A particle in a wavy disc with the harmonics 3, 4 and 5

A hard wall follows (0.8ρ cos t, ρ sin t), with ρ = 1 + 0.05 cos 3t + 0.1 cos 4t + 0.05 cos 5t. Bound the lowest eigenvalue λ of the continuum −∇² inside.

Bounds, including those on the sums u and v, are rounded outwards (lower ones down, upper ones up). Percentages come from the printed bounds.

The area is 0.806π, so Faber–Krahn gives λ ≥ 7.175. In polar coordinates, these two sums solve −∇²ψ = k²ψ exactly, for k = 2.69 and 2.88:

u = J₀(2.69r) + 0.05 J₁(2.69r) cos θ − 0.2 J₂(2.69r) cos 2θ + 0.46 J₃(2.69r) cos 3θ + 1.8 J₄(2.69r) cos 4θ + 3.6 J₅(2.69r) cos 5θ
v = J₀(2.88r) − 0.11 J₁(2.88r) cos θ − 0.21 J₂(2.88r) cos 2θ + 0.42 J₃(2.88r) cos 3θ + 1.3 J₄(2.88r) cos 4θ + 2.2 J₅(2.88r) cos 5θ

Along the part of the wall that symmetry doesn't repeat, with each term rounded to four decimals and left out if that gives zero:

t | r, θ | u on the wall | v on the wall
0° | 0.960, 0.0° | −0.0885 + 0.0238 − 0.0914 + 0.1067 + 0.1479 + 0.0811 = 0.1796 | −0.1704 − 0.0463 − 0.0998 + 0.1118 + 0.1332 + 0.0668 = −0.0047
15° | 0.895, 18.5° | −0.0015 + 0.0246 − 0.0690 + 0.0519 + 0.0321 − 0.0027 = 0.0354 | −0.0862 − 0.0497 − 0.0765 + 0.0549 + 0.0291 − 0.0022 = −0.1306
30° | 0.775, 35.8° | 0.1758 + 0.0231 − 0.0234 − 0.0197 − 0.0568 − 0.0307 = 0.0683 | 0.0931 − 0.0492 − 0.0265 − 0.0211 − 0.0521 − 0.0257 = −0.0815
45° | 0.751, 51.3° | 0.2123 + 0.0180 + 0.0157 − 0.0546 − 0.0573 − 0.0061 = 0.1280 | 0.1312 − 0.0386 + 0.0179 − 0.0589 − 0.0527 − 0.0051 = −0.0062
60° | 0.882, 65.2° | 0.0163 + 0.0110 + 0.0553 − 0.0856 − 0.0178 + 0.0461 = 0.0253 | −0.0687 − 0.0224 + 0.0615 − 0.0907 − 0.0161 + 0.0383 = −0.0981
75° | 1.050, 77.9° | −0.1950 + 0.0042 + 0.0874 − 0.0755 + 0.1311 + 0.1043 = 0.0565 | −0.2681 − 0.0076 + 0.0932 − 0.0779 + 0.1168 + 0.0852 = −0.0584
90° | 1.100, 90.0° | −0.2458 + 0.0970 + 0.2279 = 0.0791 | −0.3116 + 0.1018 + 0.2017 = −0.0081
105° | 1.024, 102.1° | −0.1666 − 0.0044 + 0.0865 + 0.0720 + 0.1212 − 0.0938 = 0.0149 | −0.2428 + 0.0082 + 0.0929 + 0.0746 + 0.1083 − 0.0768 = −0.0356
120° | 0.930, 114.8° | −0.0493 − 0.0104 + 0.0579 + 0.0961 − 0.0212 − 0.0584 = 0.0147 | −0.1330 + 0.0207 + 0.0637 + 0.1011 − 0.0192 − 0.0483 = −0.0150
135° | 0.879, 128.7° | 0.0211 − 0.0165 + 0.0187 + 0.0792 − 0.0994 + 0.0126 = 0.0157 | −0.0640 + 0.0336 + 0.0208 + 0.0840 − 0.0904 + 0.0104 = −0.0056
150° | 0.849, 144.2° | 0.0648 − 0.0220 − 0.0259 + 0.0244 − 0.0782 + 0.0466 = 0.0097 | −0.0203 + 0.0455 − 0.0290 + 0.0260 − 0.0713 + 0.0388 = −0.0103
165° | 0.816, 161.5° | 0.1126 − 0.0264 − 0.0629 − 0.0421 + 0.0234 + 0.0018 = 0.0064 | 0.0282 + 0.0553 − 0.0709 − 0.0449 + 0.0214 + 0.0015 = −0.0094
180° | 0.800, 180.0° | 0.1372 − 0.0281 − 0.0771 − 0.0709 + 0.0794 − 0.0356 = 0.0049 | 0.0534 + 0.0593 − 0.0871 − 0.0759 + 0.0727 − 0.0297 = −0.0073

A fine grid with a bound on the second derivative proves u ≥ 0.0048 and v ≤ −0.0032 on the whole wall. As v(0) = 1, a nodal domain of v lies inside, so λ ≤ 2.88² = 8.2944. If u were negative somewhere inside, that nodal domain would have the level 2.69², and so by Faber–Krahn an area of at least 0.7992π. For r ≤ 0.1, |Jₘ(x)| ≤ (x/2)ᵐ/m! gives u ≥ J₀(0.269) − 0.009 > 0. The remaining area 0.796π is too small. So u is positive, and by Barta λ ≥ 2.69² = 7.2361. Linear programs for the coefficients, which must leave a margin for the gaps in the grid, give:

highest order | lower | upper | gap/upper | time
0 | 4.7 | 10.6 | 56% | 0.1 s
1 | 4.77 | 9.88 | 52% | 0.3 s
2 | 6.09 | 9.13 | 33% | 0.3 s
4 | 6.92 | 8.53 | 19% | 0.4 s
7 | 7.36 | 8.23 | 11% | 0.7 s
11 | 7.58 | 8.00 | 5.3% | 0.7 s
17 | 7.70 | 7.88 | 2.3% | 1.1 s

The best lower bound, 7.70, beats Faber–Krahn by 7.3%.